Proving Temple's hypothesis for ¹A₁, ³A₁ and ³B₂ in LiH₃⁴⁺ (75° rhombus, R = 1.5 bohr)

Two electrons move in the continuum around fixed nuclei: Li, H(1), H(2) and H(3) go round a rhombus of side R, whose angle at Li is 75°, where R = 1.5. In atomic units Ĥ = h₁ + h₂ + 1/r₁₂, with h = −∇²/2 − 3/r_Li − 1/r_H(1) − 1/r_H(2) − 1/r_H(3). Energies omit the nuclear repulsion, 2·1/1.5 + 2·3/1.5 + 1/1.826 + 3/2.38 ≈ 7.141. The point group is C2v, with Li at (0, 0, 0.79), H(1) at (0, 0.91, −0.40), H(2) at (0, 0, −1.59) and H(3) at (0, −0.91, −0.40). In each of the sectors ¹A₁ (totally symmetric), ³A₁ and ³B₂ (transforming like y), the levels are E₀ ≤ E₁ ≤ …, with each multiplet counted once. How much repulsion must a bound on E₁ keep for Temple's inequality to bound E₀?

Bounds are rounded outwards (lower ones and ρ down, upper ones up). Gaps and widths come from the printed numbers, and the gaps are rounded up.

For a normalized ψ of K symmetrized correlated Gaussians, λ = ⟨Ĥ⟩ is an upper bound and r = (Ĥ − λ)ψ is the residual. If λ < ρ ≤ E₁, then (Ĥ − E₀)(Ĥ − ρ) ≥ 0, which gives Temple's E₀ ≥ λ − ‖r‖²/(ρ − λ). Even with half its kinetic energy, h is certified to stay above −11.9. So with T the electrons' kinetic energy and any s > 0, Ĥ + c ≥ (T + s)/2 for c = 23.8 + s/2. Dividing the product by Ĥ + c discounts the residual's short wavelengths, and gives the weighted bound E₀ ≥ λ − μ(ρ + c)/(ρ − λ) for a certified μ ≥ 2⟨r|(T + s)⁻¹|r⟩. Both norms are rounded up far enough to cover the rounding of λ.

The states of h below −1.36 are counted by the eigenvalues above 1 of its Birman–Schwinger kernel. Expanding that in 1540 Sturmians, with a bound on the rest, shows that eigenvalue number 14 is at most 0.978, so there are only 13: 6×a₁ + 3×b₂ + 3×b₁ + a₂. Gaussian orbitals |i⟩ approximate those, and 3×a₁ + 2×b₂ + b₁ more, marked °, allow for correlation. Bounds on their residuals prove h ≥ Σ eᵢ|i⟩⟨i| − 1.36(1 − P), where P projects on all 19. These are the main ones used below, with their radius about the centre of charge, their mean inverse distance from each kind of centre (which shows where they sit) and their e:

orbital | √⟨r²⟩ | ⟨1/r_Li⟩ | ⟨1/r_H(1)⟩ | ⟨1/r_H(2)⟩ | e
1a₁ | 0.943 | 2.97 | 0.69 | 0.43 | −6.281
2a₁ | 1.25 | 0.83 | 1.00 | 0.86 | −3.648
1b₂ | 1.41 | 0.77 | 0.97 | 0.54 | −3.077
3a₁ | 1.8 | 0.64 | 0.67 | 1.17 | −2.384
4a₁ | 2.1 | 0.85 | 0.48 | 0.34 | −2.305
2b₂ | 1.9 | 0.68 | 0.65 | 0.52 | −2.026
5a₁ | 2.3 | 0.54 | 0.56 | 0.44 | −1.733
3b₂ | 3.0 | 0.43 | 0.47 | 0.36 | −1.530
7a₁° | 1.8 | 1.28 | 0.74 | 0.55 | −1.143
8a₁° | 2.1 | 0.56 | 0.81 | 1.39 | −1.072
9a₁° | 1.8 | 2.53 | 0.63 | 0.43 | −0.972
4b₂° | 1.8 | 1.13 | 0.84 | 0.47 | −0.938

Without repulsion a configuration has its bare energy, the sum of its e. A state with an electron outside P is only known to lie above −6.281 − 1.36 = −7.641, a ceiling on every bound from these orbitals. Bazley's projection restores part of the repulsion: by Cauchy–Schwarz, 1/r₁₂ is at least the operator that is (Q r₁₂ Q)⁻¹ on a set Q of configurations and 0 elsewhere, so that replacement lowers every level. A bound is set either by an eigenvalue of the matrix inside Q or by something left outside. Q starts from the lowest two configurations. Each later step adds the lowest one outside if that holds the bound down, and otherwise the one that gains most at that step. The first few give a certificate: with their bare energies D on a diagonal and a rounded matrix M ≥ Q r₁₂ Q, completing squares in D + M⁻¹ − x leaves as many negative ones as there are eigenvalues below x. That is done with the exact M⁻¹ and shown rounded, without terms under 0.0005, and rounding M and x can leave it a little below the table's row for the same configurations. The conclusions use each table's last row, and not these short certificates. Each table also shows how far below λ the two bounds on E₀ fall with that ρ, rounded up.

¹A₁ has 9·10/2 (a₁⊗a₁) + 5·6/2 (b₂⊗b₂) + 4·5/2 (b₁⊗b₁) + 1·2/2 (a₂⊗a₂) = 71 configurations. With K = 256 (82 s), λ = −10.8712969, ‖r‖² = 0.284, s = 5, c = 26.3 and μ = 1.17×10⁻⁶.

added to Q | its bare energy | ρ set by | ρ | ρ − λ | Temple gap | weighted gap
nothing |  | 1a₁ 2a₁ | −9.929 | 0.9422969 | 0.302 | 0.0000204
(1a₁)² | −6.281 − 6.281 = −12.562 | 1a₁ 2a₁ | −9.929 | 0.9422969 | 0.302 | 0.0000204
1a₁ 2a₁ | −6.281 − 3.648 = −9.929 | Q's matrix | −9.279 | 1.5922969 | 0.179 | 0.0000126
1a₁ 3a₁ | −6.281 − 2.384 = −8.665 | Q's matrix | −9.253 | 1.6182969 | 0.176 | 0.0000124
1a₁ 7a₁° | −6.281 − 1.143 = −7.424 | Q's matrix | −9.242 | 1.6292969 | 0.175 | 0.0000123
1a₁ 9a₁° | −6.281 − 0.972 = −7.253 | Q's matrix | −9.233 | 1.6382969 | 0.174 | 0.0000122
1a₁ 5a₁ | −6.281 − 1.733 = −8.014 | Q's matrix | −9.224 | 1.6472969 | 0.173 | 0.0000122
all 71 |  | Q's matrix | −9.202 | 1.6692969 | 0.171 | 0.0000120

Dropping the repulsion already gives ρ > λ. For the first three, with x = −9.254:

rows of M | rows of M⁻¹, to four decimals | diagonal of D + M⁻¹ − x
0.742  −0.177  −0.057 | 1.3947  0.1739  0.0722 | −1.9133
−0.177  1.609  −0.457 | 0.1739  0.6821  0.1460 | 0.0071
−0.057  −0.457  2.203 | 0.0722  0.1460  0.4861 | 1.0751

The quadratic form is about −1.913(v₁ − 0.091v₂ − 0.038v₃)² + 1.078(v₃ + 0.142v₂)² + 0.0013v₂². Outside Q nothing is below 1a₁ 4a₁ at −8.586, so E₁ ≥ −9.254, against the table's −9.253.

³A₁ has 9·8/2 (a₁⊗a₁) + 5·4/2 (b₂⊗b₂) + 4·3/2 (b₁⊗b₁) = 52 configurations. With K = 256 (80 s), λ = −9.2826697, ‖r‖² = 0.263, s = 5, c = 26.3 and μ = 5.76×10⁻⁶.

added to Q | its bare energy | ρ set by | ρ | ρ − λ | Temple gap | weighted gap
nothing |  | 1a₁ 3a₁ | −8.665 | 0.6176697 | 0.426 | 0.0001645
1a₁ 2a₁ | −6.281 − 3.648 = −9.929 | 1a₁ 3a₁ | −8.665 | 0.6176697 | 0.426 | 0.0001645
1a₁ 3a₁ | −6.281 − 2.384 = −8.665 | 1a₁ 4a₁ | −8.586 | 0.6966697 | 0.378 | 0.0001465
1a₁ 4a₁ | −6.281 − 2.305 = −8.586 | Q's matrix | −8.192 | 1.0906697 | 0.242 | 0.0000957
1a₁ 7a₁° | −6.281 − 1.143 = −7.424 | Q's matrix | −8.175 | 1.1076697 | 0.238 | 0.0000943
1a₁ 9a₁° | −6.281 − 0.972 = −7.253 | Q's matrix | −8.169 | 1.1136697 | 0.237 | 0.0000938
1a₁ 8a₁° | −6.281 − 1.072 = −7.353 | Q's matrix | −8.166 | 1.1166697 | 0.236 | 0.0000936
all 52 |  | Q's matrix | −8.156 | 1.1266697 | 0.234 | 0.0000928

Dropping the repulsion already gives ρ > λ. For the first three, with x = −8.193:

rows of M | rows of M⁻¹, to four decimals | diagonal of D + M⁻¹ − x
1.708  −0.397  −0.083 | 0.6124  0.1091  0.0322 | −1.1236
−0.397  2.244  −0.055 | 0.1091  0.4654  0.0196 | −0.0066
−0.083  −0.055  1.764 | 0.0322  0.0196  0.5690 | 0.1760

The quadratic form is about −1.124(v₁ − 0.097v₂ − 0.029v₃)² + 0.177(v₃ + 0.129v₂)² + 0.0011v₂². Outside Q nothing is below 1a₁ 5a₁ at −8.014, so E₁ ≥ −8.193, against the table's −8.192.

³B₂ has 9·5 (a₁⊗b₂) + 4·1 (b₁⊗a₂) = 49 configurations. With K = 256 (66 s), λ = −8.677089, ‖r‖² = 0.272, s = 5, c = 26.3 and μ = 6.08×10⁻⁶.

added to Q | its bare energy | ρ set by | ρ | ρ − λ | Temple gap | weighted gap
nothing |  | 1a₁ 2b₂ | −8.307 | 0.370089 | 0.735 | 0.000296
1a₁ 1b₂ | −6.281 − 3.077 = −9.358 | 1a₁ 2b₂ | −8.307 | 0.370089 | 0.735 | 0.000296
1a₁ 2b₂ | −6.281 − 2.026 = −8.307 | 1a₁ 3b₂ | −7.811 | 0.866089 | 0.315 | 0.000130
1a₁ 3b₂ | −6.281 − 1.530 = −7.811 | Q's matrix | −7.778 | 0.899089 | 0.303 | 0.000126
1a₁ 4b₂° | −6.281 − 0.938 = −7.219 | Q's matrix | −7.751 | 0.926089 | 0.294 | 0.000122
4a₁ 2b₂ | −2.305 − 2.026 = −4.331 | Q's matrix | −7.749 | 0.928089 | 0.294 | 0.000122
4a₁ 4b₂° | −2.305 − 0.938 = −3.243 | Q's matrix | −7.748 | 0.929089 | 0.293 | 0.000122
all 49 |  | Q's matrix | −7.739 | 0.938089 | 0.290 | 0.000121

Dropping the repulsion already gives ρ > λ. For the first three, with x = −7.779:

rows of M | rows of M⁻¹, to four decimals | diagonal of D + M⁻¹ − x
1.629  −0.262  −0.329 | 0.6404  0.0801  0.0678 | −0.9386
−0.262  1.960  0.160 | 0.0801  0.5225  −0.0196 | −0.0055
−0.329  0.160  2.919 | 0.0678  −0.0196  0.3513 | 0.3193

The quadratic form is about −0.939(v₁ − 0.085v₂ − 0.072v₃)² + 0.324(v₃ − 0.043v₂)² + 0.0008v₂². Outside Q nothing is below the ceiling at −7.641, so E₁ ≥ −7.779, against the table's −7.778.

Below, E₀ is enclosed by λ and the smallest gap. Separate Ritz calculations bound E₁ from above. The width of E₀'s enclosure is given relative to the ionization energy (the ion's ground energy, from a separate trial function, less this level's upper bound: −6.278 + 10.871 = 4.593 for ¹A₁, −6.278 + 9.282 = 3.004 for ³A₁, −6.278 + 8.677 = 2.399 for ³B₂).

sector | leading configurations of E₀ → E₁ (uncertified) | E₀ | width | E₁ | E₁ − E₀
¹A₁ | (1a₁)² (95%) → 1a₁ 2a₁ (92%) | [−10.8713089, −10.8712969] | 0.00026% | [−9.202, −9.141] | [1.669, 1.731]
³A₁ | 1a₁ 2a₁ (98%) → 1a₁ 3a₁ (94%) | [−9.2827625, −9.2826697] | 0.0031% | [−8.156, −8.116] | [1.126, 1.167]
³B₂ | 1a₁ 1b₂ (97%) → 1a₁ 2b₂ (97%) | [−8.677210, −8.677089] | 0.0050% | [−7.739, −7.689] | [0.938, 0.989]

The lowest triplet is ³A₁, as the same methods give ³B₂ ≥ −8.677210, ³B₁ ≥ −8.278 and at least −7.641 in every other sector.